Raising a lower bound with T1 and T2 operators, a few at a time: 4 electrons in 4 orbitals of the cyanomethyl anion with its C3–H4 and C3–H5 bonds stretched to 1.95 Å

The cyanomethyl anion (C₂H₂N⁻, SMILES N#C[CH2-], with its heavy atoms numbered from the left), with its C3–H4 and C3–H5 bonds stretched from 1.09 to 1.95 Å. We keep 4 electrons in 4 localized RHF/cc-pVDZ orbitals, and freeze the other 18. Filled in the mean field: 1 = σ(C3–H4), 2 = σ(C3–H5). Empty: 3 = σ*(H4–C3–H5), 4 = σ*′(H4–C3–H5).

Let a_p and b_p remove an up and a down electron from orbital p, and E_pq = a_p†a_q + b_p†b_q. Then H = Σ h_pq E_pq + ½ Σ (pq|rs) (E_pq E_rs − δ_qr E_ps) is defined by these rounded integrals, with h_pq = h_qp and (pq|rs) = (qp|rs) = (rs|pq). Any others are set to zero. That can drop small repulsion integrals, apart from their mean field, which we add to h. With that and the rounding, this H is only a model of the active space. Energies are in millihartree.
h11 = −1140, h22 = −1140, h33 = −1000, h44 = −902, h12 = −58, h13 = 93, h14 = 62, h23 = 93, h24 = −62
(11|11) = 443, (11|22) = 250, (11|33) = 375, (11|44) = 368, (22|22) = 443, (22|33) = 375, (22|44) = 368, (33|33) = 442, (33|44) = 418, (44|44) = 500
(12|12) = 12, (13|13) = 99, (14|14) = 60, (23|23) = 99, (24|24) = 60, (34|34) = 68
(11|12) = 10, (11|13) = 29, (11|14) = 5, (11|23) = −73, (11|24) = 28, (11|34) = 75, (22|12) = 10, (22|13) = −73, (22|14) = −28, (22|23) = 29, (22|24) = −5, (22|34) = −75, (33|12) = 22, (33|13) = −51, (33|14) = −21, (33|23) = −51, (33|24) = 21, (44|12) = 17, (44|13) = −64, (44|14) = −66, (44|23) = −64, (44|24) = 66
(12|13) = −24, (12|14) = −13, (12|23) = −24, (12|24) = 13, (13|14) = 63, (13|23) = 18, (13|24) = −18, (13|34) = 37, (14|23) = 18, (14|24) = −24, (14|34) = 9, (23|24) = −63, (23|34) = −37, (24|34) = 9

E₀ is the lowest energy of this finite-basis H for 4 electrons with total spin 0. ⟨H⟩ is linear in the moments γ_pq = ⟨E_pq⟩ and Γ(pq|rs) = ⟨E_pq E_rs⟩ − δ_qr γ_ps, the spin-free one- and two-electron reduced density matrices (RDMs). As H is real, we can take the state to be real, with γ_pq = γ_qp and Γ(pq|rs) = Γ(rs|pq) = Γ(qp|sr). Minimizing ⟨H⟩ over all values of the moments that meet a chosen set of necessary conditions is a semidefinite program, and gives a lower bound (the variational 2-RDM method, or bootstrap).

Our operators are the excitations E_pq, the triplet excitations M_pq = √6 b_p†a_q, the singlet pairs S_pq = b_q a_p + b_p a_q, the triplet pairs T_pq = √6 a_q a_p, the hole pairs S† and T†, and c_p = √2 a_p and c†. The square roots only clear fractions. Averaging a state over all directions of its spin leaves γ and Γ unchanged, so we always do so, for trial states too. Then γ and Γ determine the averages of our operators' products, through ⟨a_p†a_q⟩ = γ_pq/2, ⟨a_p†b_r†b_s a_q⟩ = [2Γ(pq|rs) + Γ(ps|rq)]/6 and ⟨a_p†a_r†a_s a_q⟩ = [Γ(pq|rs) − Γ(ps|rq)]/6, and the same with a and b exchanged.

The N-representability conditions that we impose are:
- Sum rules, two for the number of electrons and one for the total spin: Σ γ_pp = 4, Σ_r Γ(pq|rr) = 3γ_pq and Σ_r Γ(pr|rq) = 0.
- The square O†O has ⟨O†O⟩ ≥ 0 for every real combination O of the operators in a chosen basis, so that their moment matrix ⟨A†B⟩ is positive semidefinite. It has a block for each type of operator, and the constant 1 counts as type E. Complete blocks give the P (S, T), Q (S†, T†) and G (E, M) conditions.

For a cubic operator O, the three-body terms cancel in the anticommutator {O†, O} = O†O + OO†, which we take as its square. So ⟨{O†, O}⟩ ≥ 0 is one more condition on the same moments (Erdahl). Cubic operators in the basis get blocks of their own, with entries ⟨{A†, B}⟩. The blocks Ec and Ma hold the products E_pq c_r (spin 1/2) and M_pq a_r (spin 3/2), and if complete they give the T2 condition. Sc and Ta hold S_pq c_r (spin 1/2) and T_pq a_r (spin 3/2), and give T1. Not all are independent, as S_pq c_r + S_qr c_p + S_rp c_q = 0. As in the T2′ condition, block Ec can also take linear operators L′ and L″, through ⟨(O + L′)†(O + L′) + (O + L″)(O + L″)†⟩ ≥ 0.

This H is small enough to diagonalize, so we do that first. To make a trial state, we take the main kets of the exact lowest state, and optimize and round their amplitudes. This trial state, which we don't normalize, gives an upper bound. In its kets, pq creates the singlet pair a_p†b_q† + a_q†b_p†, and pp creates a_p†b_p†.
ψ = 500|11 22⟩ − 82|11 33⟩ − 82|22 33⟩ + 53|11 34⟩ − 53|22 34⟩ − 37|11 44⟩ − 37|22 44⟩ + 22|33 44⟩ − 14|12 44⟩ + 11|11 24⟩ − 11|14 22⟩ + 6|12 33⟩ − 6|13 44⟩ − 6|23 44⟩ − 5|11 23⟩ − 5|13 22⟩ + 5|13 24⟩ − 5|14 23⟩ + 3|14 33⟩ − 3|24 33⟩
Its energy is U ≈ −2769.833, and its correlation energy, counted from its first ket, is 72. The orbitals hold 1.89, 1.89, 0.14 and 0.07 electrons, each rounded separately. By the gap we mean U minus the lower bound, and by a gain or loss a rise or fall of the lower bound. We also use E₀ to judge our progress and decide when to stop.

We start with every linear and quadratic operator in the basis. The bound is then −2771.741.

At each step we look for single operators or small groups that would rule out the current minimizer, and shortlist them, mainly by cheap estimates that use ψ. We try each candidate by solving again, and keep the one that raises the bound most per operator. Those that we show or work through are picked afterwards: the winner, and a sample that favours large gains and violations. Choices are made before rounding, and ties or very near ties are broken arbitrarily. Gains, losses and computed bounds follow from the rounded gaps, so a very small gain or loss shows as zero. Moments, matrix entries, weights and other diagnostics are each rounded from unrounded values, so they can disagree in the last digits, or show as zero when small. Numbers are computed in floating point unless they are called proved. Proved bounds are rounded outwards, and the windows between them come from the printed numbers, as do percentages. By the minimizer we mean the optimal moments, taken near their analytic centre if they aren't unique.

The dual solution is a certificate: it writes ⟨H⟩ as the bound plus nonnegative terms, such as weighted squares. A term's slack is its value in ψ, so the slacks add up to the gap and show where the bound, or ψ, falls short. In a tight certificate, an operator's square can therefore have a large weight only if the operator nearly annihilates ψ. A certificate's split into squares isn't unique, so squares that we quote in different places can come from different splits.

Step 1. The gap is 1.908. We try 24 candidates, and show 4.
Terms with most slack, taking at most one from each block: the square of E13 + E23 + 0.78 E14 − 1.18 + … with weight 67 has 0.84; the square of M22 − 0.69 M34 + 0.5 M33 + 0.5 M44 + … with weight 28 has 0.17.
The off-diagonal moments that lower the minimizer's energy most, relative to ψ, are Γ(14|24) = 0.076 (0.051 in ψ; coefficient −48 in ⟨H⟩, counting every term with this moment), Γ(13|13) = −0.311 (−0.300 in ψ; coefficient 99 in ⟨H⟩), Γ(23|23) = −0.311 (−0.300 in ψ; coefficient 99 in ⟨H⟩) and Γ(13|23) = −0.047 (−0.024 in ψ; coefficient 36 in ⟨H⟩).
Gains from some candidates: M11a3 and M33a4 → 0.096; M22a3 and M33a4 → 0.096; S13c2 and S14c2 → 0.080; S13c2, S14c2 and S44c2 → 0.130.
A larger group can help where its members can't. So when progress is slow, we may also add many of a block's operators at once, and repeatedly drop those that the certificate needs least. Of the groups along the way that are small enough for one step (never over 14) and keep over 15% of the gain that the pruning starts with, we take the one that gains most per operator. Blocks that are hardly violated or lack fewer than four operators are left out. A dash means that the operators added gain too little to be worth pruning, or that pruning left no such group. In block Ec the pruning starts from only 64 of the missing operators.
block | lowest eigenvalue if complete | missing operators | gain from all | group left by pruning | its gain | per operator
Ec | −0.028 | 72 | 1.898 | – | – | –
Ma | −0.030 | 24 | 1.574 | M11a2, M11a4, M12a3, M12a4, M13a4, M21a2, M22a4, M23a4, M31a2, M32a3, M32a4, M41a2, M42a3, M43a4 | 1.123 | 0.080
Sc | −0.032 | 24 | 1.574 | S11c2, S11c3, S13c4, S14c2, S22c1, S22c3, S23c4, S24c3, S33c1, S33c2, S33c4, S44c1, S44c2 | 1.206 | 0.093
We keep S11c2, S11c3, S13c4, S14c2, S22c1, S22c3, S23c4, S24c3, S33c1, S33c2, S33c4, S44c1 and S44c2.

If a square averages to −v at the minimizer, forcing it up to zero should raise the bound by about kv²/2, where k is its stiffness. A new operator often gains more than that, since it allows other squares too. One extra solve gives the stiffness of every square: 1/k = gᵀ(∇²Φ)⁻¹g, where g is the gradient of that average with respect to the independent moments, and Φ = −μ Σ log det is the interior-point solver's barrier, summed over the blocks and scalar inequalities, at the central path's point with μ = gap/200.

Step 2. The gap is 0.702. We try 18 candidates, and show 7.
Slack in each block or other part of the certificate, leaving out any that rounds to zero: E 0.37, M 0.07, S 0.05, S† 0.12, Sc 0.09.
Terms with most slack: the square of E24 − 0.82 E14 − 0.75 E23 + 0.92 + … with weight 55 has 0.30; the square of S12† + 0.63 S22† + 0.33 S11† + 0.17 S33† + … with weight 32 has 0.07; the square of M22 − 0.88 M23 + 0.7 M33 + 0.67 M24 + … with weight 7.8 has 0.07.
(a) The minimizer has Γ(12|31) = 0.017 (0.011 in ψ; coefficient −48 in ⟨H⟩). For A = M11a3, B = M11a2 and C = M12a3,
⟨{A†, A}⟩ = 3γ11 − 3Γ(11|11) − Γ(11|33) − 2Γ(13|31) = 0.0084
⟨{A†, B}⟩ = −Γ(11|23) − 2Γ(12|31) = −0.0066, ⟨{B†, B}⟩ = 3γ11 − 3Γ(11|11) − Γ(11|22) − 2Γ(12|21) = 0.0115
⟨{A†, C}⟩ = −3Γ(11|12) + Γ(12|33) − Γ(13|32) = −0.0376, ⟨{B†, C}⟩ = 3Γ(11|13) + Γ(12|23) − Γ(13|22) = −0.016, ⟨{C†, C}⟩ = 3γ11 − 2Γ(11|22) − 2Γ(11|33) − Γ(12|21) − Γ(13|31) + Γ(22|33) − Γ(23|32) = 0.305
So O = A + 0.7B + 0.2C has ⟨{O†, O}⟩ = −0.0025, against 0.0020 in ψ.
Adding M11a2, M11a3 and M12a3 would give the enlarged matrix the lowest eigenvalue −0.0020, whose eigenvector's square has stiffness 11000, which suggests a gain of 0.022. They gain 0.021, though none of them helps alone.
(b) The minimizer has Γ(12|31) = 0.017 (0.011 in ψ; coefficient −48 in ⟨H⟩) and γ44 = 0.0726 (0.0700 in ψ). For A = S12c4, B = S13c4, C = S33c1 and D = S22c1,
⟨{A†, A}⟩ = 4 − 2γ11 − 2γ22 − 2γ44 + 2Γ(11|22) + Γ(11|44) + 2Γ(12|21) + Γ(22|44) = 0.0067
⟨{A†, B}⟩ = −2γ23 + 2Γ(11|23) + 2Γ(12|31) + Γ(23|44) = 0.0120, ⟨{B†, B}⟩ = 4 − 2γ11 − 2γ33 − 2γ44 + 2Γ(11|33) + Γ(11|44) + 2Γ(13|31) + Γ(33|44) = 0.0492
⟨{A†, C}⟩ = −2Γ(23|43) = 0.0078, ⟨{B†, C}⟩ = 2γ34 + 2Γ(13|41) − 2Γ(33|34) = 0.0997, ⟨{C†, C}⟩ = 8 − 4γ11 − 8γ33 + 4Γ(11|33) + 4Γ(33|33) = 0.253
⟨{A†, D}⟩ = 2γ24 + 2Γ(12|41) − 2Γ(22|24) = −0.063, ⟨{B†, D}⟩ = −2Γ(23|24) = −0.390, ⟨{C†, D}⟩ = 4Γ(23|23) = −1.209, ⟨{D†, D}⟩ = 8 − 4γ11 − 8γ22 + 4Γ(11|22) + 4Γ(22|22) = 7.15
So O = A − B + 0.7C + 0.07D has ⟨{O†, O}⟩ = −0.010, against 0.0033 in ψ.
Adding S12c4 would give eigenvalue −0.0051 and stiffness 9500, so we expect 0.12. It gains 0.125.
Gains from other candidates: S11c4 → 0.056; S13c2 → 0.104; S23c1 → 0.107; S24c1 → 0.125; S44c3 → 0.027.
We keep S12c4, which takes three electrons from σ(C3–H4), σ(C3–H5) and σ*′(H4–C3–H5). Since S12c4 takes an electron from the nearly empty σ*′(H4–C3–H5), and its adjoint puts an electron into the nearly full σ(C3–H4), both nearly annihilate ψ, and its square averages to only 0.0085 there. The new certificate has S12c4 in the square of S12c4 − 0.35 S13c4 + 0.33 S33c1 + 0.13 S14c2 + …, with weight 38, and its cross terms with S12c4 supply −53 of the coefficient −146 of Γ(11|23) in ⟨H⟩.

Step 3. The gap is 0.577. We try 13 candidates, and show 8.
add | lowest eigenvector of the enlarged matrix | eigenvalue −v | eigenvector's square in ψ | k | kv²/2 | gain
S11c4 | 0.6 S13c4 − 0.4 S23c4 − 0.4 S33c1 + 0.4 S11c4 + … | −0.0032 | 0.00032 | 3900 | 0.020 | 0.053
S12c3 | 0.7 S24c3 + 0.6 S12c3 + 0.2 S33c2 − 0.2 S13c4 + … | −0.0023 | 0.00035 | 13000 | 0.034 | 0.035
S13c2 | 0.7 S13c2 − 0.4 S24c3 − 0.3 S23c4 − 0.3 S13c4 + … | −0.0046 | 0.00015 | 4400 | 0.047 | 0.059
S13c2, S23c1, S34c1 | 0.6 S23c1 − 0.5 S13c2 − 0.4 S34c1 − 0.3 S44c1 + … | −0.0077 | 0.00020 | 2700 | 0.080 | 0.145
S14c3 | 0.6 S14c3 + 0.4 S33c2 − 0.3 S23c4 − 0.3 S44c2 + … | −0.0032 | 0.00061 | 8900 | 0.046 | 0.077
S22c4 | 0.5 S13c4 + 0.4 S14c2 − 0.4 S22c4 − 0.3 S23c4 + … | −0.0026 | 0.00058 | 4400 | 0.015 | 0.037
S23c1 | 0.7 S23c1 + 0.5 S23c4 + 0.4 S13c4 + 0.2 S44c2 + … | −0.0043 | 0.00043 | 4900 | 0.045 | 0.088
S34c1 | 0.6 S34c1 + 0.4 S33c1 + 0.3 S23c4 − 0.3 S33c2 + … | −0.0025 | 0.00048 | 15000 | 0.047 | 0.077
We keep S23c1, which takes three electrons from σ(C3–H4), σ(C3–H5) and σ*(H4–C3–H5). Since S23c1 takes an electron from the nearly empty σ*(H4–C3–H5), and its adjoint puts an electron into the nearly full σ(C3–H4), both nearly annihilate ψ, and its square averages to only 0.0071 there. The new certificate has S23c1 in the square of S23c4 + 0.91 S23c1 + 0.33 S12c4 + 0.25 S14c2 + …, with weight 22, and its cross terms with S23c1 supply −23 of the coefficient −150 of Γ(22|34) in ⟨H⟩.

Step 4. The gap is 0.489. We try 9 candidates, and show 6.
The minimizer has γ44 = 0.0724 (0.0700 in ψ) and Γ(33|44) = 0.046 (0.050 in ψ). For A = S34c1, B = S14c2, C = S44c1 and D = S33c1,
⟨{A†, A}⟩ = 4 − 2γ11 − 2γ33 − 2γ44 + Γ(11|33) + Γ(11|44) + 2Γ(33|44) + 2Γ(34|43) = 0.16551
⟨{A†, B}⟩ = γ23 + Γ(12|31) − Γ(23|44) − Γ(24|43) = −0.00440, ⟨{B†, B}⟩ = 4 − 2γ11 − 2γ22 − 2γ44 + Γ(11|22) + 2Γ(11|44) + 2Γ(14|41) + Γ(22|44) = 0.0111
⟨{A†, C}⟩ = −4γ34 + 2Γ(11|34) + 4Γ(34|44) = −0.18658, ⟨{B†, C}⟩ = 2γ24 + 2Γ(12|41) − 2Γ(24|44) = 0.0130, ⟨{C†, C}⟩ = 8 − 4γ11 − 8γ44 + 4Γ(11|44) + 4Γ(44|44) = 0.2503
⟨{A†, D}⟩ = −4γ34 + 2Γ(11|34) + 4Γ(33|34) = −0.18789, ⟨{B†, D}⟩ = −2Γ(23|43) = 0.0097, ⟨{C†, D}⟩ = 4Γ(34|34) = 0.1783, ⟨{D†, D}⟩ = 8 − 4γ11 − 8γ33 + 4Γ(11|33) + 4Γ(33|33) = 0.2517
So O = A − 0.5B + 0.46C + 0.44D has ⟨{O†, O}⟩ = −0.00069, against 0.0010 in ψ.
Adding S34c1 would give eigenvalue −0.0025 and stiffness 9100, so we expect 0.028. It gains 0.049.
Other candidates:
add | eigenvector | −v | in ψ | k | kv²/2 | gain
S11c4, S14c3, S22c4 | 0.5 S14c3 + 0.4 S22c4 + 0.4 S23c1 − 0.3 S33c1 + … | −0.0041 | 0.00047 | 6100 | 0.051 | 0.133
S12c3 | 0.7 S12c3 + 0.5 S13c4 + 0.3 S23c1 − 0.3 S23c4 + … | −0.00092 | 0.00019 | 28000 | 0.012 | 0.016
S13c2 | 0.8 S13c2 − 0.4 S13c4 + 0.2 S33c1 + 0.2 S23c4 + … | −0.0013 | 0.00039 | 11000 | 0.009 | 0.016
S14c3 | 0.6 S14c3 + 0.4 S23c1 + 0.3 S14c2 + 0.3 S33c2 + … | −0.0025 | 0.00030 | 9800 | 0.031 | 0.049
S22c4 | 0.7 S13c4 + 0.4 S14c2 − 0.3 S22c4 + 0.2 S22c3 + … | −0.0023 | 0.00048 | 12000 | 0.032 | 0.055
We keep S22c4, which takes three electrons from σ(C3–H5) and σ*′(H4–C3–H5). The new certificate has S22c4 in the square of S13c4 − 0.76 S12c4 − 0.61 S24c3 − 0.54 S23c4 − 0.3 S22c4 + …, with weight 24, and its cross terms with S22c4 supply 14 of the coefficient 58 of Γ(22|23) in ⟨H⟩.

Step 5. The gap is 0.434. We try 7 candidates, and show 5.
Terms with most slack: the square of E24 − 0.92 E14 − 0.44 E13 + 0.82 + … with weight 47 has 0.22; the square of S12† + 0.76 S11† − 0.27 S23† + 0.18 S22† + … with weight 35 has 0.08.
add | eigenvector | −v | in ψ | k | kv²/2 | gain
S11c4 | 0.4 S23c4 − 0.4 S11c4 − 0.4 S23c1 − 0.3 S24c3 + … | −0.0023 | 0.00030 | 12000 | 0.032 | 0.044
S13c2 | 0.7 S13c2 − 0.4 S13c4 − 0.3 S24c3 + 0.3 S33c1 + … | −0.00050 | 0.00024 | 24000 | 0.003 | 0.007
S14c3 | 0.6 S14c3 − 0.4 S33c1 + 0.4 S23c1 + 0.3 S33c2 + … | −0.0017 | 0.00036 | 15000 | 0.022 | 0.033
S34c1 | 0.6 S34c1 + 0.5 S33c1 − 0.4 S23c1 − 0.2 S14c2 + … | −0.0017 | 0.00024 | 13000 | 0.019 | 0.033
S44c3 | 0.6 S12c4 + 0.5 S23c1 + 0.4 S24c3 + 0.03 S44c3 + … | −0.00075 | 0.00025 | 22000 | 0.006 | 0.009
We keep S11c4, which takes three electrons from σ(C3–H4) and σ*′(H4–C3–H5).

Step 6. The gap is 0.390. We try 5 candidates.
Slack by part: E 0.191, M 0.012, S 0.028, S† 0.112, Sc 0.047.
add | eigenvector | −v | in ψ | k | kv²/2 | gain
S12c3 | 0.7 S12c3 + 0.5 S24c3 + 0.3 S22c4 + 0.3 S33c2 + … | −0.00064 | 0.00011 | 44000 | 0.009 | 0.011
S13c2 | 0.6 S13c2 − 0.5 S24c3 − 0.3 S33c2 − 0.3 S22c4 + … | −0.00062 | 0.00013 | 42000 | 0.008 | 0.011
S14c3 | 0.6 S14c3 − 0.4 S33c1 + 0.3 S23c1 + 0.3 S24c3 + … | −0.0014 | 0.00026 | 29000 | 0.028 | 0.034
S34c1 | 0.6 S34c1 + 0.5 S33c1 − 0.4 S23c1 − 0.2 S24c3 + … | −0.0014 | 0.00015 | 23000 | 0.023 | 0.034
S44c3 | 0.5 S14c2 + 0.4 S24c3 + 0.4 S33c2 + 0.03 S44c3 + … | −0.00073 | 0.00016 | 30000 | 0.008 | 0.013
We keep S14c3, which takes three electrons from σ(C3–H4), σ*(H4–C3–H5) and σ*′(H4–C3–H5). The new certificate has S14c3 in the square of S14c3 − 0.74 S23c4 + 0.65 S14c2 − 0.54 S33c1 + …, with weight 23, and its cross terms with S14c3 supply 50 of the coefficient 150 of Γ(11|34) in ⟨H⟩.

Step 7. The gap is 0.356. We try 5 candidates.
As a check, we then solve for each operator not yet in block Sc, with these gains: S12c3 → 0.012; S13c2 → 0.012; S24c1 → 0.000; S34c1 → 0.000; S34c2 → 0.000; S44c3 → 0.008.
The best of these is also the best of our candidates. We keep S12c3, which takes three electrons from σ(C3–H4), σ(C3–H5) and σ*(H4–C3–H5). The new certificate has S12c3 in the square of S23c4 + 0.88 S12c3 − 0.83 S13c4 + 0.5 S33c1 + …, with weight 15, and its cross terms with S12c3 supply −27 of the coefficient −146 of Γ(11|23) in ⟨H⟩.

Step 8. The gap is 0.344. We try 1 candidate.
Gains from some candidates: S44c3 → 0.010.
We keep S44c3, which takes three electrons from σ*(H4–C3–H5) and σ*′(H4–C3–H5). To see why S12c3 and S44c3 go together, note that (S12c3)†|12 44⟩ = −(S44c3)†|11 22⟩. These kets have amplitudes −14 and 500 in ψ, so they cancel in the adjoint of S12c3 − 0.028 S44c3. Its square averages to 0.0018 in ψ, against 0.0075 for S12c3 alone.

At step 7 we also tried adding many operators at once and pruning them, but got no better small group. With 20 operators added, the bound is −2770.167 and the gap is 0.334. We stop here, because we find no single operator or small group that rules out the minimizer. Adding many operators at once and pruning them gives no useful small group either.

To judge what completing one block would gain, we can add up kv²/2 over the negative eigenvectors that it would have at the last minimizer:
block | lowest eigenvalue | Σ kv²/2 | gain
Ec | −0.0071 | 0.34 | 0.324
Ma | 0 | 0 | 0.000
Sc | 0 | 0 | 0.000
Ta | 0 | 0 | 0.000
Completing every cubic block would leave a gap of 0.010.

To see which of the first 7 choices still matter, we take each out of the final basis in turn:
operators | gain when added | loss if removed now
S11c2, S11c3, S13c4, S14c2, S22c1, S22c3, S23c4, S24c3, S33c1, S33c2, S33c4, S44c1, S44c2 | 1.206 | 1.381
S12c4 | 0.125 | 0.002
S23c1 | 0.088 | 0.002
S22c4 | 0.055 | 0.029
S11c4 | 0.044 | 0.029
S14c3 | 0.034 | 0.029
S12c3 | 0.012 | 0.014

The sum-of-squares certificate for the conditions that we chose, rounded to rational numbers and verified in exact arithmetic, proves E₀ ≥ −2770.167. These are some of its main squares:
weight | operator | slack
96 | S11† + 0.34 S13† + 0.2 S34† + 0.18 S14† + … | 0.011
49 | S23c4 − 0.6 S14c3 + 0.56 S12c3 + 0.45 S33c1 + … | 0.012
47 | S13c4 − 0.66 S12c3 − 0.63 S24c3 − 0.43 S33c2 + … | 0.018
35 | S14c2 + 0.52 S14c3 − 0.52 S24c3 + 0.5 S12c4 + … | 0.006
7.0 | S24c3 − 0.93 S12c3 − 0.47 S12c4 − 0.46 S23c1 + … | 0.002
5.8 | S14c3 − 0.79 S12c4 − 0.79 S23c1 + 0.57 S22c3 + … | 0.003
Note that S11†|22 34⟩ = 2 S34†|11 22⟩. These kets have amplitudes −53 and 500 in ψ, so they cancel in S11† + 0.21 S34†. Its square averages to 0.12 in ψ, against 0.20 for S11† alone.

With the trial state, we have proved −2770.167 ≤ E₀ ≤ −2769.832, a window of 0.335, or 0.47% of ψ's correlation energy. Our earlier diagonalization gave E₀ ≈ −2769.843, so the lower bound is off by 0.324 and the upper by 0.011.